Certified correlations of a spin-(2, ½, ½, ½) Heisenberg strip with four sites, one pentagon and one pendant spin per cell

Each cell n ∈ ℤ has spins aₙ, bₙ, cₙ and dₙ of lengths 2, ½, ½ and ½ (ħ = 1), and

H = Σₙ [aₙ·bₙ + 2 (aₙ·dₙ + bₙ·aₙ₊₁ + dₙ·bₙ₊₁) + bₙ·cₙ].

Bound the mean of O = bₙ·aₙ₊₁, averaged over n, in every ground state, and then other correlations.

Bounds, including those on probabilities, are rounded outwards (lower ones down, upper ones up). Widths and probabilities come from the printed bounds.

The spectrum of O runs from −1.5 to 1. A matrix-product state of bond dimension χ = 48 has energy at most U = −6.7653 per cell. A ground state of H is a trial state for H + tΣₙO, so if that operator's energy is at least L(t), then t⟨O⟩ ≥ L(t) − U.

For t = −1, that operator is the sum of the translates of

K = 0.75 a₂·b₂ + 0.25 a₃·b₃ + 2 a₂·d₂ + b₂·c₂ + b₂·a₃ + 2 d₂·b₃.

The cluster also holds d₁, which this operator leaves free but the sectors count. The lowest sectors of K begin at −5.7534 for total spin 5/2, −5.7534 for 7/2 and −5.693 for 9/2. So ⟨O⟩ ≤ (−5.754 + 6.7653)/(−1) ≤ −1.011.

Averaged over translations, any state's density matrix on the consecutive sites d₁, a₂, b₂, c₂, d₂, a₃, b₃, c₃, d₃ (written d₁…d₃) has equal marginals on its first and last five spins. Minimizing the energy over all such matrices, at round values of t picked with hindsight from the optimization below, gives:

t | L(t) | ⟨O⟩
−2 | −5.132 | ≤ −0.816
−1 | −5.603 | ≤ −1.162
−0.5 | −6.231 | ≤ −1.068
2 | −9.768 | ≥ −1.502
5 | −14.195 | ≥ −1.486
10 | −21.648 | ≥ −1.489

With t optimized for each side, and shown rounded, the interval closes as follows. Each row rests on separate certificates, which are not printed. Widths are fractions of the operator's spectral range.

best cluster tried of each length, by L(0) | L(0) | best t (lower, upper) | ⟨O⟩ | width | time
d₁…a₃ | −7.065 | 27.45, −1.25 | −1.499 to −0.998 | 20% | 0.3 s
d₁…b₃ | −6.996 | 24, −1.2124 | −1.499 to −1.107 | 16% | 0.5 s
d₁…c₃ | −6.966 | 13.4, −1.166 | −1.497 to −1.126 | 15% | 0.7 s
d₁…d₃ | −6.906 | 5.3, −1.027 | −1.486 to −1.162 | 13% | 2 s

Without any U, d₁…d₃ allows −1.5 to 1; with U = −4.74999 (χ = 1), −1.5 to 0.123; with U = −5.762 (χ = 2), −1.5 to −0.460; with U = −6.7 (χ = 4), −1.495 to −1.102; with U = −6.73 (χ = 8), −1.492 to −1.129.

The same method bounds other means. The last two columns, from the density matrix that gives L(0) and from the trial state, are uncertified.

operator | spectral range | proved on d₁…d₃ | width | at L(0) | trial state
aₙ·bₙ | 2.5 | −1.077 to −0.236 | 34% | −0.712 | −0.745
aₙ·dₙ | 2.5 | −1.5 to −1.334 | 6.6% | −1.470 | −1.476
bₙ·cₙ | 1 | −0.399 to −0.029 | 37% | −0.234 | −0.246
bₙ·aₙ₊₁ | 2.5 | −1.486 to −1.162 | 13% | −1.380 | −1.369
dₙ·bₙ₊₁ | 1 | −0.308 to 0.074 | 38% | −0.130 | −0.042
cₙ·dₙ | 1 | −0.308 to 0.155 | 46% | −0.133 | −0.112
dₙ·aₙ₊₁ | 2.5 | −0.733 to 0.128 | 34% | −0.314 | −0.357
aₙ·cₙ | 2.5 | −0.797 to 0.979 | 71% | 0.793 | 0.690
bₙ·dₙ | 1 | 0.005 to 0.193 | 19% | 0.112 | 0.122

These averages over n have consequences. The spins aₙ and bₙ add up to 3/2 with mean probability 49.4 to 83.1%. The spins aₙ and dₙ are entangled for at least some n, as −1.334 < −1, the limit for separable states. The spins bₙ and aₙ₊₁ are entangled for at least some n, as −1.162 < −1. The signs of ⟨dₙ·bₙ₊₁⟩, ⟨cₙ·dₙ⟩, ⟨dₙ·aₙ₊₁⟩ and ⟨aₙ·cₙ⟩ stay open.